Casimir bounds for Mn₁₆ as a closed ladder of 8 rungs with crossed diagonals

All 16 sites are Mn²⁺ (s = 5/2). H = Σ J Sᵢ·Sⱼ over 40 bonds (model values, cm⁻¹):
J = 3 on 1–9, 2–10, 3–11, 4–12, 5–13, 6–14, 7–15, 8–16
J = 2 on 1–2, 1–8, 2–3, 3–4, 4–5, 5–6, 6–7, 7–8, 9–10, 9–16, 10–11, 11–12, 12–13, 13–14, 14–15, 15–16
J = 1 on 1–10, 1–16, 2–9, 2–11, 3–10, 3–12, 4–11, 4–13, 5–12, 5–14, 6–13, 6–15, 7–14, 7–16, 8–9, 8–15
Bound E₀, the lowest of its 2.8×10¹² energies, by splitting H into solvable pieces.

Bounds, including those in the coupled state's steps, are rounded outwards (lower ones down, upper ones up). Gaps, the slack and its shares come from the printed numbers.

If H is a sum of pieces, E₀ is at least the sum of their lowest eigenvalues. S(A) sums the spins on the sites A, so S(A)² = Σ s(s+1) + 2Σ Sᵢ·Sⱼ. Two such spins of sizes a and b, coupled to c (written a ⊗ b → c), have S(A)·S(B) = [c(c+1) − a(a+1) − b(b+1)]/2. Images are under the 32 symmetries generated by (2 8)(3 7)(4 6)(10 16)(11 15)(12 14), (1 2 3 4 5 6 7 8)(9 10 11 12 13 14 15 16) and (1 9)(2 10)(3 11)(4 12)(5 13)(6 14)(7 15)(8 16).

Minimizing each bond, E₀ ≥ −16×2×(5/2)×(5/2 + 1) − 8×3×(5/2)×(5/2 + 1) − 16×(5/2)×(5/2 + 1) = −630. That would need S₁·S(2,8,9,10,16) = −5×8.75 = −43.75, below its minimum −33.75.

A star is a site with some of its neighbours. A linear program shares the couplings among stars:
  0.5 S₁·S(2,8,9,10,16) ≥ −0.5×(5/2)×(25/2 + 1) = −16.875 [16 images]
  0.5 S₁·S(2,9) ≥ −0.5×(5/2)×(5 + 1) = −7.5 [32 images]
Pairs in several pieces get their full J: 4×0.5 = 2 on 1–2; 6×0.5 = 3 on 1–9; 2×0.5 = 1 on 1–10 (and pairs equivalent by symmetry). So E₀ ≥ −16×16.875 − 32×7.5 = −510. No weights do better: ⟨Sᵢ·Sⱼ⟩ = −6.25 on 1–2, 1–10; −8.75 on 1–9 (and images) obeys all such inequalities at this energy. But it makes S(1,2,9,10)² = 35 + 2×(−4×6.25 − 2×8.75) = −50, below its minimum 0.

Adding triangles and tetrahedra:
  0.5 S₁·S(2,8,9) ≥ −0.5×(5/2)×(15/2 + 1) = −10.625 [16 images]
  0.5 S(1,2,9,10)² ≥ 0 [8 images]
Pairs in several pieces get their full J: 1 + 2×0.5 = 2 on 1–2; 2×1 + 2×0.5 = 3 on 1–9 (and pairs equivalent by symmetry). Subtract the squares' s(s+1) terms, 16×8.75 = 140. So E₀ ≥ −16×10.625 − 140 = −310. Bicliques such as S(1,9)·S(2,8,10,16) gain nothing.

Any state's mean energy bounds E₀ from above. A collinear state with 2, 4, 6, 8, 9, 11, 13, 15 down frustrates 16 bonds and gives −8×18.75 − 16×12.5 + 16×6.25 = −250. In a coupled state Sᵢ acts as gᵢS(A) (projection theorem), with g = 1 at first. Joining A to B adds the energy K times the product S(A)·S(B), where K = Σ J gᵢgⱼ over the bonds between them:
  Align S(2,8,9) to 15/2: g = 1/3, inner bonds 2×1×6.25 = 12.5.
  Align S(3,10,12) to 15/2: g = 1/3, inner bonds 2×1×6.25 = 12.5.
  S(3,10,12) with S₁₁, 15/2 ⊗ 5/2 → 5: product (30 − 63.75 − 8.75)/2 = −21.25, K = 3×(1/3) + 2×2×(1/3) = 7/3, energy −595/12; g scales by (63.75 − 21.25)/30 = 17/12 and −5/12.
  S₁ with S(2,8,9), 5/2 ⊗ 15/2 → 5: product (30 − 8.75 − 63.75)/2 = −21.25, K = 2×2×(1/3) + 3×(1/3) = 7/3, energy −595/12; g scales by (8.75 − 21.25)/30 = −5/12 and 17/12.
  S(3,10,11,12) with S₅, 5 ⊗ 5/2 → 15/2: product (63.75 − 30 − 8.75)/2 = 12.5, K = 1×(17/36) = 17/36, energy 425/72; g scales by (30 + 12.5)/63.75 = 2/3 and 1/3.
  S(1,2,8,9) with S₁₅, 5 ⊗ 5/2 → 15/2: product (63.75 − 30 − 8.75)/2 = 12.5, K = 1×(17/36) = 17/36, energy 425/72; g scales by (30 + 12.5)/63.75 = 2/3 and 1/3.
  S(3,5,10,11,12) with S₄, 15/2 ⊗ 5/2 → 5: product (30 − 63.75 − 8.75)/2 = −21.25, K = 2×(17/54) + 2×(1/3) + 1×(−5/18) + 3×(17/54) = 53/27, energy −4505/108; g scales by (63.75 − 21.25)/30 = 17/12 and −5/12.
  S(3,4,5,10,11,12) with S₁₄, 5 ⊗ 5/2 → 15/2: product (63.75 − 30 − 8.75)/2 = 12.5, K = 1×(17/36) = 17/36, energy 425/72; g scales by (30 + 12.5)/63.75 = 2/3 and 1/3.
  S(3,4,5,10,11,12,14) with S₁₃, 15/2 ⊗ 5/2 → 5: product (30 − 63.75 − 8.75)/2 = −21.25, K = 1×(−5/18) + 3×(17/54) + 2×(289/972) + 2×(1/3) = 937/486, energy < −40.969; g scales by (63.75 − 21.25)/30 = 17/12 and −5/12.
  S(3,4,5,10…14) with S₇, 5 ⊗ 5/2 → 15/2: product (63.75 − 30 − 8.75)/2 = 12.5, K = 1×(17/36) = 17/36, energy 425/72; g scales by (30 + 12.5)/63.75 = 2/3 and 1/3.
  S(1,2,8,9,15) with S₁₆, 15/2 ⊗ 5/2 → 5: product (30 − 63.75 − 8.75)/2 = −21.25, K = 1×(−5/18) + 3×(17/54) + 2×(17/54) + 2×(1/3) = 53/27, energy −4505/108; g scales by (63.75 − 21.25)/30 = 17/12 and −5/12.
  S(1,2,8,9,15,16) with S₆, 5 ⊗ 5/2 → 15/2: product (63.75 − 30 − 8.75)/2 = 12.5, K = 1×(17/36) = 17/36, energy 425/72; g scales by (30 + 12.5)/63.75 = 2/3 and 1/3.
  S(1,2,6,8,9,15,16) with S(3,4,5,7,10…14), 15/2 ⊗ 15/2 → 0: product (0 − 63.75 − 63.75)/2 = −63.75, K > 1.69841, energy < −108.273.
So E₀ ≤ 2×12.5 − 2×595/12 + 5×425/72 − 2×4505/108 − 40.969 − 108.273 < −277.32, with S = 0.

method | certified E₀ | relative gap to −292.44
40 bonds | ≥ −630.00 | 115%
+ 416 stars | ≥ −510.00 | 74%
+ 40 triangles and tetrahedra | ≥ −310.00 | 6.0%
+ 96 bicliques | ≥ −310.00 | 6.0%
+ mixtures of S(A)², S(B)², S(A)·S(B) on pairs, ≤ 6 connected sites, stars or bicliques (0.1 s) | ≥ −310.00 | 6.0%
SDP, ⟨O†O⟩ ≥ 0 for O linear in the spins (9 moments, <0.1 s) | ≥ −350.01 | 20%
SDP, O quadratic (296 moments, 0.5 s) | ≥ −293.45 | 0.35%
collinear | ≤ −250.00 | 15%
coupled | ≤ −277.32 | 5.2%
matrix-product state (80 multiplets kept, S = 0, 4 s) | ≤ −292.44 | 0

Uncertified ⟨Sᵢ·Sⱼ⟩, averaged over images, in the matrix-product state (coupled state in brackets): −6.51 (−6.62) on 1–2, −7.39 (−6.62) on 1–9, 5.83 (5.84) on 1–10. The last split's slack, −292.44 + 310 = 17.56, divides among its pieces by how far their means in that state (from unrounded correlations) exceed their minima:
piece | mean | minimum | share with images
0.5 S(1,2,9,10)² | 1.36 | 0 | 62%
0.5 S₁·S(2,8,9) | −10.206 | −10.625 | 38%